Closed-form bounds for a benzenoid C₃₄H₂₀ hydrocarbon of eight rings in the Hubbard model

The molecule is C₃₄H₂₀, with the SMILES c1ccc2c(c1)ccc1cc3c(cc12)c1ccc2ccccc2c1c1c2ccccc2ccc31. Its 34 carbons, numbered in that order, have one π orbital each, and the 41 bonds are 1–2–3–4–5–6, 7–8–…–14, 15–16–…–34, 1–6, 4–14, 5–7, 9–14, 11–34, 12–15, 15–24, 18–23, 25–34 and 26–31. The Hamiltonian is H = −t Σ hᵢⱼ + U Σ nᵢ↑nᵢ↓, where hᵢⱼ = Σσ (c†ᵢσ cⱼσ + h.c.) hops along a bond. Here t = 1 and U = 8, so energies are in units of t.

We bracket E₀, the lowest energy of this finite lattice model with 34 π electrons, from the bond graph and its spectrum. Working figures are rounded, while bounds come from interval arithmetic.

Bounds are rounded outwards (lower ones down, upper ones up), and working figures to the nearest. Gaps and percentages come from the printed bounds.

The graph is bipartite, with the 17 atoms 1, 3, 5, 8, 10, 12, 14, 16, 18, 20, 22, 24, 26, 28, 30, 32 and 34 on one sublattice and 17 on the other, so by Lieb's theorem the ground state has spin 0. Its adjacency matrix A has no zero eigenvalues, and the eigenvalues are ±x, where y = x² solves y¹⁷ − 41y¹⁶ + 758y¹⁵ − … − 2809 = 0. So x = 2.6255, 2.4099, 2.2605, 2.0912, 1.7846, 1.6979, 1.5147, 1.4450, 1.3583, 1.2627, 1.1583, 1.0612, 0.8935, 0.7782, 0.7088, 0.6145 and 0.4185. Dropping the repulsion gives E₀ ≥ −2Σx ≥ −48.167.

At half filling the repulsion equals 4Σ(nᵢ − 1)². Shared equally among each atom's bonds, it leaves 41 dimers, whose lowest states are singlets at w/2 − √(w²/4 + 4), with w the mean of 8/degree over the two ends.

degrees | bonds | w | energy ≥
2 and 2 | 12 | 4 | −0.8285
2 and 3 | 16 | 10/3 | −0.9368
3 and 3 | 13 | 8/3 | −1.0704

These add up to −38.8460. Give each atom all of its repulsion and half of each hop. Its d neighbours act as one orbital with hopping √d/2, so that star's lowest energy is 2 − √(4 + d). With 20 of degree 2 and 14 of degree 3, E₀ ≥ −20×0.4495 − 14×0.6458 = −18.0312.

Langer and Mattis's bound splits H − 68 by spin, into two copies of Tσ + 2Σsᵢ(nᵢσ − ½), where Tσ is one spin's hopping and sᵢ = 2nᵢ,−σ − 1 = ±1 is conserved. With s the diagonal matrix of those signs, each is at least −½tr√(A² + 4 − 2(As + sA)). Changing sign on one sublattice reverses only the last term, so by concavity it can be dropped:
E₀ ≥ 68 − tr√(A² + 4) ≈ 68 − 2(3.3005 + 3.1317 + 3.0183 + 2.8936 + 2.6804 + 2.6235 + 2.5088 + 2.4674 + 2.4176 + 2.3653 + 2.3112 + 2.2641 + 2.1905 + 2.1461 + 2.1219 + 2.0923 + 2.0433) = −17.1530, and the certified bound is E₀ ≥ −17.154.

For upper bounds, let the two spins fill the negative levels of −A with opposite staggered potentials ±Δ. At Δ = 3.7, with ω = √(x² + Δ²), each eigenvalue ±x contributes −x²/ω to the hopping energy and Δ/ω to the total staggered moment.

x | eigenvalues | ω | x²/ω | Δ/ω
2.6255 | 2 | 4.5369 | 1.5194 | 0.8155
2.4099 | 2 | 4.4156 | 1.3153 | 0.8379
2.2605 | 2 | 4.3359 | 1.1785 | 0.8533
2.0912 | 2 | 4.2501 | 1.0289 | 0.8706
1.7846 | 2 | 4.1079 | 0.7753 | 0.9007
1.6979 | 2 | 4.0710 | 0.7081 | 0.9089
1.5147 | 2 | 3.9980 | 0.5739 | 0.9255
1.4450 | 2 | 3.9722 | 0.5257 | 0.9315
1.3583 | 2 | 3.9414 | 0.4681 | 0.9388
1.2627 | 2 | 3.9095 | 0.4078 | 0.9464
1.1583 | 2 | 3.8771 | 0.3460 | 0.9543
1.0612 | 2 | 3.8492 | 0.2926 | 0.9612
0.8935 | 2 | 3.8064 | 0.2097 | 0.9720
0.7782 | 2 | 3.7810 | 0.1602 | 0.9786
0.7088 | 2 | 3.7673 | 0.1334 | 0.9821
0.6145 | 2 | 3.7507 | 0.1007 | 0.9865
0.4185 | 2 | 3.7236 | 0.0470 | 0.9937

The hopping energy is −19.5812, and the moment per atom is m = 0.92691. Each atom's double occupancy is (1 − mᵢ²)/4, and uneven moments only lower the total, so this spin-density wave's repulsion is at most 68(1 − m²) ≈ 9.5770, and E₀ ≤ −10.004. A self-consistent unrestricted determinant reaches −10.017, with |n↑ − n↓| = 0.94 (1, 2, 3, 6, 7, 8, 10, 13, 16, 17, 19, 20, 21, 22, 27, 28, 29, 30, 32, 33) and 0.91 (4, 5, 9, 11, 12, 14, 15, 18, 23, 24, 25, 26, 31, 34) on the atoms in brackets.

A product of singlets puts the six-electron ground state on the hexagons {1, 2, 3, 4, 5, 6}, {9, 10, 11, 12, 13, 14}, {15, 16, 17, 18, 23, 24} and {25, 26, 31, 32, 33, 34} (at most −2.0481 each) and the two-electron one on 7–8, 19–20, 21–22, 27–28 and 29–30 (4 − √20 = −0.47214 each). The other 12 bonds average to zero, so E₀ ≤ −10.553.

With the product of singlets, −17.154 ≤ E₀ ≤ −10.553, a gap of 63% of that state's binding energy from separate atoms. Redoing the closed-form constructions at other U, with Δ retuned (to 0, the free determinant, for U ≤ 2), gives:

U | E₀ ≥ | ≤ spin-density wave | ≤ product of singlets | gap to the best of these
0.5 | −44.156 | −43.916 | −37.928 | 0.55%
1 | −40.604 | −39.666 | −34.212 | 2.4%
2 | −34.695 | −31.166 | −27.817 | 11%
4 | −26.349 | −18.780 | −18.816 | 40%
16 | −9.690 | −5.092 | −5.472 | 77%